Overlapping pair projectors on a graph of six sites and seven bonds

Each site has d states, and Pᵢⱼ projects two sites on the pair state (i,j) = Σₖ|kk⟩/√d. Enclose the lowest eigenvalue E₀ of
  (a) H = −3P₁₂ − 3P₂₃ − 3P₃₄ − 2P₃₅ − 3P₃₆ − 2P₄₆ − P₅₆, with d = 3
  (b) H = −2P₁₂ − 3P₂₃ − 4P₃₄ − 4P₃₅ − 3P₃₆ − 3P₄₆ − 3P₅₆, with d = 3
  (c) H = −2P₁₂ − 2P₂₃ − 3P₃₄ − 3P₃₅ − 2P₃₆ − 2P₄₆ − 2P₅₆, with d = 5
  (d) H = −P₁₂ − P₂₃ − 3P₃₄ − 3P₃₅ − P₃₆ − P₄₆ − P₅₆, with d = 3

Bounds, including intermediate ones, are rounded outwards (lower ones down, upper ones up). Percentages come from the rounded numbers as printed.

(a) Giving each term its own lowest eigenvalue, E₀ ≥ −17. Two projectors that share a site obey PP′P = P/d², so their ranges overlap by 1/d. Divide each bond's coupling into weights w for its two ends. Around one site, Σ wP is then at most the top eigenvalue of the Gram matrix with diagonal w and other entries √(ww′)/d. That matrix is diagonal plus rank one, so a number λ, no less than any w, is at least that eigenvalue if Σ w/(dλ − (d − 1)w) ≤ 1. Split −H into the left sides of
  3P₁₂ + (3/2)P₂₃ ≤ 3.29, as 3/3.87 + 1.5/6.87 ≤ 0.9936
  (3/2)P₂₃ + (5/2)P₃₄ + 2P₃₅ + 2P₃₆ ≤ 4.07, as 1.5/9.21 + 2.5/7.21 + 2/8.21 + 2/8.21 ≤ 0.9969
  (1/2)P₃₄ + (1/2)P₄₆ ≤ 2/3, as 0.5/1 + 0.5/1 = 1
  P₃₆ + (3/2)P₄₆ + P₅₆ ≤ 2, as 1/4 + 1.5/3 + 1/4 = 1
So E₀ ≥ −752/75 ≥ −10.0267.

For an upper bound, take 2a + 2b + c with a = (1,2)(3,4)(5,6), b = (1,2)(3,5)(4,6), c = (1,2)(3,6)(4,5). Two such products, drawn together, form loops, and overlap by d^(loops − pairs). Pᵢⱼ multiplies that by 1 if i and j are an odd number of steps apart on a loop, by 1/d if an even number, and by 1/d² if on different loops. So
  ⟨a|H|a⟩ = −(7 + 10/9) = −73/9
  ⟨a|b⟩ = 1/3, ⟨a|H|b⟩ = −(1/3)(11 + 3/3 + 3/9) = −37/9
  ⟨a|c⟩ = 1/3, ⟨a|H|c⟩ = −(1/3)(10 + 4/3 + 3/9) = −35/9
  ⟨b|H|b⟩ = −(7 + 10/9) = −73/9
  ⟨b|c⟩ = 1/3, ⟨b|H|c⟩ = −(1/3)(10 + 4/3 + 3/9) = −35/9
  ⟨c|H|c⟩ = −(6 + 11/9) = −65/9
and ⟨H⟩ = [4·(−73/9) + 8·(−37/9) + 4·(−35/9) + 4·(−73/9) + 4·(−35/9) − 65/9]/[4 + 8·(1/3) + 4·(1/3) + 4 + 4·(1/3) + 1] = −1225/129 ≤ −9.4961.

Hence −10.0267 ≤ E₀ ≤ −9.4961, a gap of 7.0% of the trial energy's depth below the spectrum's mean (at −17/9). Numerically (uncertified) E₀ ≈ −9.7142, so the lower bound has 59% of the slack.

(b) Term by term, E₀ ≥ −22. Split −H into the left sides of
  2P₁₂ + P₂₃ ≤ 2.19, as 2/2.57 + 1/4.57 ≤ 0.9971
  2P₂₃ + 4P₃₄ + 4P₃₅ + (3/2)P₃₆ ≤ 6.16, as 2/14.48 + 4/10.48 + 4/10.48 + 1.5/15.48 ≤ 0.9984
  (3/2)P₃₆ + 3P₄₆ + 3P₅₆ ≤ 4.36, as 1.5/10.08 + 3/7.08 + 3/7.08 ≤ 0.9963
So E₀ ≥ −12.71.

For an upper bound, take a + b with a = (1,2)(3,4)(5,6), b = (1,2)(3,5)(4,6). So
  ⟨a|H|a⟩ = −(9 + 13/9) = −94/9
  ⟨a|b⟩ = 1/3, ⟨a|H|b⟩ = −(1/3)(16 + 3/3 + 3/9) = −52/9
  ⟨b|H|b⟩ = −(9 + 13/9) = −94/9
and ⟨H⟩ = [−94/9 + 2·(−52/9) − 94/9]/[1 + 2·(1/3) + 1] = −73/6 ≤ −12.1666.

Hence −12.71 ≤ E₀ ≤ −12.1666, a gap of 5.6% of the trial energy's depth below the spectrum's mean (at −22/9). Numerically E₀ ≈ −12.5178, so the upper bound has 65% of the slack.

(c) Term by term, E₀ ≥ −16. Split −H into the left sides of
  2P₁₂ + P₂₃ ≤ 2.08, as 2/2.4 + 1/6.4 ≤ 0.9896
  P₂₃ + 3P₃₄ + 3P₃₅ + P₃₆ ≤ 3.79, as 1/14.95 + 3/6.95 + 3/6.95 + 1/14.95 ≤ 0.9971
  P₃₆ + 2P₄₆ + 2P₅₆ ≤ 2.51, as 1/8.55 + 2/4.55 + 2/4.55 ≤ 0.9961
So E₀ ≥ −8.38.

For an upper bound, take a + b with a = (1,2)(3,4)(5,6), b = (1,2)(3,5)(4,6). So
  ⟨a|H|a⟩ = −(7 + 9/25) = −184/25
  ⟨a|b⟩ = 1/5, ⟨a|H|b⟩ = −(1/5)(12 + 2/5 + 2/25) = −312/125
  ⟨b|H|b⟩ = −(7 + 9/25) = −184/25
and ⟨H⟩ = [−184/25 + 2·(−312/125) − 184/25]/[1 + 2·(1/5) + 1] = −616/75 ≤ −8.2133.

Hence −8.38 ≤ E₀ ≤ −8.2133, a gap of 2.2% of the trial energy's depth below the spectrum's mean (at −16/25).

(d) Term by term, E₀ ≥ −11. Split −H into the left sides of
  P₁₂ + (1/2)P₂₃ ≤ 1.1, as 1/1.3 + 0.5/2.3 ≤ 0.9867
  (1/2)P₂₃ + 3P₃₄ + 3P₃₅ + (1/2)P₃₆ ≤ 4.19, as 0.5/11.57 + 3/6.57 + 3/6.57 + 0.5/11.57 ≤ 0.9997
  (1/2)P₃₆ + P₄₆ + P₅₆ ≤ 1.46, as 0.5/3.38 + 1/2.38 + 1/2.38 ≤ 0.9883
So E₀ ≥ −27/4 = −6.75.

For an upper bound, take a + b with a = (1,2)(3,4)(5,6), b = (1,2)(3,5)(4,6). So
  ⟨a|H|a⟩ = −(5 + 6/9) = −17/3
  ⟨a|b⟩ = 1/3, ⟨a|H|b⟩ = −(1/3)(9 + 1/3 + 1/9) = −85/27
  ⟨b|H|b⟩ = −(5 + 6/9) = −17/3
and ⟨H⟩ = [−17/3 + 2·(−85/27) − 17/3]/[1 + 2·(1/3) + 1] = −119/18 ≤ −6.6111.

Hence −6.75 ≤ E₀ ≤ −6.6111, a gap of 2.6% of the trial energy's depth below the spectrum's mean (at −11/9). Numerically E₀ ≈ −6.6675, so the lower bound has 59% of the slack.